Two-electron density-matrix bounds for triplet PbC, (8e, 8o)

The bond length is set to 2.19 Å. H is the Coulomb Hamiltonian of 8 electrons in the 8 natural orbitals of a ³B₂ CASSCF/def2-SVP (core potential on Pb) solution, with 10 inner orbitals (5 a₁, 1 a₂, 2 b₁, 2 b₂) kept full. This finite model is defined by its integrals in double precision, and its lower bounds say nothing about the continuum.

Orbitals (C2v labels; main atomic weights):
1 (a₁): σ; Pb 6s 78%, C 2s 14%
2 (a₁): σ; C 2s 60%, Pb 6p 25%
3 (b₁): π; C 2p 50%, Pb 6p 49%
4 (a₁): σ; C 2p 69%, Pb 6p 15%
5 (b₂): π; C 2p 76%, Pb 6p 23%
6 (b₁): π*; Pb 6p 51%, C 2p 49%
7 (b₂): π*; Pb 6p 73%, C 2p 23%
8 (a₁): σ*; Pb 6p 54%, C 2p 23%

The determinant Φ with occupations |22211000⟩ and unpaired spins up lies at −229.4668 hartree. E is H's lowest triplet eigenvalue, in millihartree (mEh) from there, and −E will be called the correlation energy. How closely does each positivity condition bound E, and what does it forbid?

Energy bounds are rounded outwards (lower ones down, upper ones up). The gaps and percentages that follow come from the printed numbers, and are rounded down where marked ≥.

⟨H⟩ is linear in the one- and two-electron density matrices (the moments), so its minimum under conditions that every state obeys is a lower bound, here certified in interval arithmetic. The minimizing moments are called the optimum. With annihilators a, occupations n = a†a and their total N, ⟨B†B⟩ ≥ 0 for any linear combination B of monomials aa (D), a†a† (Q) or a†a (G). For aaa (T1) or a†aa (T2), the three-electron terms cancel in ⟨B†B + BB†⟩ ≥ 0. With S_z = S = 1, the sum rules are ⟨X(N↑ − 5)⟩ = ⟨X(N↓ − 3)⟩ = ⟨XS₊⟩ = 0 for X = 1 or a†a. They fix 10 ↑↑, 15 ↑↓ and 3 ↓↓ electron pairs, and 3, 15 and 10 hole pairs. The 876 distinct moments fill blocks of these sizes.
operators | A₁ | A₂ | B₁ | B₂
D, Q, ΔS_z = 0 | 24 | 8 | 16 | 16
D, Q, ΔS_z = ±1 | 8 | 4 | 8 | 8
G, ΔS_z = 0 | 48 | 16 | 32 | 32
G, ΔS_z = ±1 | 24 | 8 | 16 | 16
T1, ΔS_z = ±1/2 | 64 | 48 | 56 | 56
T1, ΔS_z = ±3/2 | 12 | 16 | 14 | 14
T2, ΔS_z = ±1/2 | 224 | 144 | 184 | 184
T2, ΔS_z = ±3/2 | 64 | 48 | 56 | 56

H couples Φ by V = 120 mEh to a function with occupations |22011200⟩ that lies Δ = 276 above it, so those two alone reach about Δ/2 − √(V² + Δ²/4) = −45. Full CI (592 ³B₂ functions) gives a state Ψ with the leading weights |22211000⟩ 0.813, |22011200⟩ 0.060, |22111100⟩ 0.046, |22110110⟩ 0.018, |21121100⟩ 0.0065, |21220010⟩ 0.0064 and occupations 1.984, 1.946, 1.778, 1.004, 0.968, 0.226, 0.053, 0.040. Another triplet lies only about 7.9 mEh higher, so an optimum may resemble a mixture of states more than Ψ. Ψ proves E ≤ −114.74 and is numerically exact, so a lower bound's gap to that is its own slack. Among cheaper upper bounds, CISD (91 functions) gives −102.3, CISDT (288 functions) gives −107.6 and CISDTQ (502 functions) gives −114.26, with excitations counted by orbital occupations.

In the ladder, Pauli caps each spin orbital at one electron. An eigenvalue is the least value of a condition's mean square over B with coefficients of norm 1, and the last column has those below −10⁻⁵ of the next two conditions, at each optimum.
conditions | E ≥ | gap | gap over −E | seconds | eigenvalues
D | −3967 | 3852.26 | 3357% | 0.3 | Q −2.9, G −12
D+Pauli | −2722 | 2607.26 | 2272% | 0.3 | Q −1.0, G −4.5
DQ | −1248 | 1133.26 | 988% | 0.3 | G −2.2, T1 −0.37
DG | −158.7 | 43.96 | 38% | 0.4 | Q −0.057, T1 −0.058
DQG | −140.6 | 25.86 | 23% | 0.5 | T1 −0.034, T2 −0.033
DQG+T1 | −129.04 | 14.30 | 12% | 0.9 | T2 −0.013
DQG+T2 | −117.02 | 2.28 | 2.0% | 6.3 | T1 −0.0030
DQG+T1+T2 | −116.92 | 2.18 | 1.9% | 6.6 | –

D alone lets orbital 2 [σ] hold 3.67 electrons, and Pauli closes 32% of the D gap.

The D+Pauli optimum violates Q, for example on orbitals 2 [σ] and 3 [π]. For B = a†₂↑a†₃↑, B†B = (1−n₂↑)(1−n₃↑) = 1 − n₂↑ − n₃↑ + n₂↑n₃↑ has the mean 0.002 in Ψ, but −0.532 in that optimum. In all, Q closes 57% of the D+Pauli gap. Imposing this inequality alone gives E ≥ −2717, or 0.3% of the gain from Q. All of Q on these 2 orbitals gives E ≥ −2712, or 0.7% of that gain.

The DQ optimum violates G, for example on orbitals 3 [π] and 6 [π*]. Take B₁ = a†₆↑a₃↓ and B₂ = a†₃↑a₆↓.
rounded mean of | Ψ | DQ
B₁†B₁ = n₃↓(1−n₆↑) = n₃↓ − n₃↓n₆↑ | 0.844 | −0.376
B₂†B₂ = (1−n₃↑)n₆↓ = n₆↓ − n₃↑n₆↓ | 0.068 | −0.376
B₁†B₂ = a†₃↓a₆↑a†₃↑a₆↓ = −a†₃↑a†₃↓a₆↓a₆↑ | 0.233 | 1.124
The last column's −0.376 for B₁ is already impossible, and the cross term makes it worse. For B = B₁ − B₂, ⟨B†B⟩ = −0.376 − 0.376 − 2×1.124 = −3.000, against 0.446 in Ψ. In all, G closes 98% of the DQ gap. Imposing this 2×2 block alone gives E ≥ −1214, or 3.1% of the gain from G. All of G on these 2 orbitals gives E ≥ −1190, or 5.2% of that gain.

The DG optimum violates Q, for example on orbitals 1 [σ] and 7 [π*]. For B = a†₁↓a†₇↑, B†B = (1−n₁↓)(1−n₇↑) = 1 − n₁↓ − n₇↑ + n₁↓n₇↑ has the mean 0.004 in Ψ, but −0.009 in that optimum. In all, Q closes 41% of the DG gap. Imposing this inequality alone gains next to nothing. All of Q on these 2 orbitals gains next to nothing.

The DQG optimum violates T1, for example on orbitals 5 [π] and 7 [π*]. For B = a₇↑a₅↓a₅↑ (braces are anticommutators), {B†, B} = n₅↑n₅↓n₇↑ + (1−n₅↑)(1−n₅↓)(1−n₇↑) = 1 − n₅↑ − n₅↓ − n₇↑ + n₅↑n₅↓ + n₅↑n₇↑ + n₅↓n₇↑ has the mean 0.008 in Ψ, but −0.017 in that optimum. In all, T1 closes 45% of the DQG gap. Imposing this inequality alone gains next to nothing. All of T1 on these 2 orbitals gains next to nothing.

The DQG optimum violates T2, for example on orbitals 3, 5 [π] and 7 [π*]. For B = a†₃↓a₇↑a₅↑, {B†, B} = (1−n₃↓)n₅↑n₇↑ + n₃↓(1−n₅↑)(1−n₇↑) = n₃↓ − n₃↓n₅↑ − n₃↓n₇↑ + n₅↑n₇↑ has the mean 0.003 in Ψ, but −0.011 in that optimum. In all, T2 closes 91% of the DQG gap. Imposing this inequality alone gains next to nothing. All of T2 on these 3 orbitals gains next to nothing.

The DQG+T1 optimum violates T2, for example on orbitals 3, 5 [π] and 6, 7 [π*]. Take B₁ = a†₇↓a₅↑a₃↑, B₂ = a†₅↓a₇↑a₆↑ and B₃ = a†₇↓a₇↑a₆↑, with {B₁†, B₂} = 0.
rounded mean of | Ψ | DQG+T1
{B₁†, B₁} = n₃↑n₅↑(1−n₇↓) + (1−n₃↑)(1−n₅↑)n₇↓ = n₇↓ + n₃↑n₅↑ − n₃↑n₇↓ − n₅↑n₇↓ | 0.8613 | 0.8340
{B₂†, B₂} = (1−n₅↓)n₆↑n₇↑ + n₅↓(1−n₆↑)(1−n₇↑) | 0.0126 | 0.1513
{B₃†, B₃} = n₆↑n₇↑(1−n₇↓) + (1−n₆↑)(1−n₇↑)n₇↓ | 0.0118 | 0.0207
{B₁†, B₃} = [(1−n₇↓) + n₇↓]a†₃↑a†₅↑a₇↑a₆↑ = a†₃↑a†₅↑a₇↑a₆↑ | 0.0647 | 0.0826
{B₂†, B₃} = −[n₆↑n₇↑ − (1−n₆↑)(1−n₇↑)]a†₇↓a₅↓ = (1 − n₆↑ − n₇↑)a†₇↓a₅↓ | 0.0006 | −0.0461
For B = B₁ − 3B₂ − 9B₃, the last column gives ⟨B†B + BB†⟩ = 0.8340 + 9×0.1513 + 81×0.0207 − 18×0.0826 − 54×0.0461 = −0.1038, against 0.7983 in Ψ. In all, T2 closes 85% of the DQG+T1 gap. Imposing this 3×3 block alone gains next to nothing. All of T2 on these 4 orbitals gives E ≥ −128.85, or 1.6% of the gain from T2.

The optima's moments, here and above, are uncertified. In this selection, n with no arrow counts both spins, and S is an orbital's spin.
rounded mean of | Ψ | DQG+T1+T2 | DQG+T1 | DQG | DQ
n₁ | 1.984 | 1.982 | 1.976 | 1.963 | 1.000
n₂ | 1.946 | 1.941 | 1.932 | 1.918 | 1.000
n₃ | 1.778 | 1.707 | 1.578 | 1.573 | 1.000
n₄ | 1.004 | 1.005 | 1.024 | 1.033 | 1.000
n₅ | 0.968 | 1.019 | 1.107 | 1.107 | 1.000
n₆ | 0.226 | 0.227 | 0.219 | 0.231 | 1.000
n₇ | 0.053 | 0.077 | 0.110 | 0.119 | 1.000
n₈ | 0.040 | 0.043 | 0.053 | 0.057 | 1.000
a†₆↑a†₆↓a₃↓a₃↑ | −0.233 | −0.220 | −0.191 | −0.200 | −1.124
a†₈↑a†₈↓a₂↓a₂↑ | −0.051 | −0.053 | −0.061 | −0.070 | −0.207
a†₇↑a†₇↓a₁↓a₁↑ | −0.043 | −0.042 | −0.053 | −0.066 | 0.745
S₄·S₅ | 0.232 | 0.215 | 0.182 | 0.177 | 0.063
S₄·S₆ | −0.016 | −0.014 | −0.010 | −0.013 | 0.063

So −116.92 ≤ E ≤ −114.74. CISD provably holds at least 102.3/140.6 ≥ 72.7% of the correlation energy by DQG, and 102.3/116.92 ≥ 87.4% by DQG+T1+T2.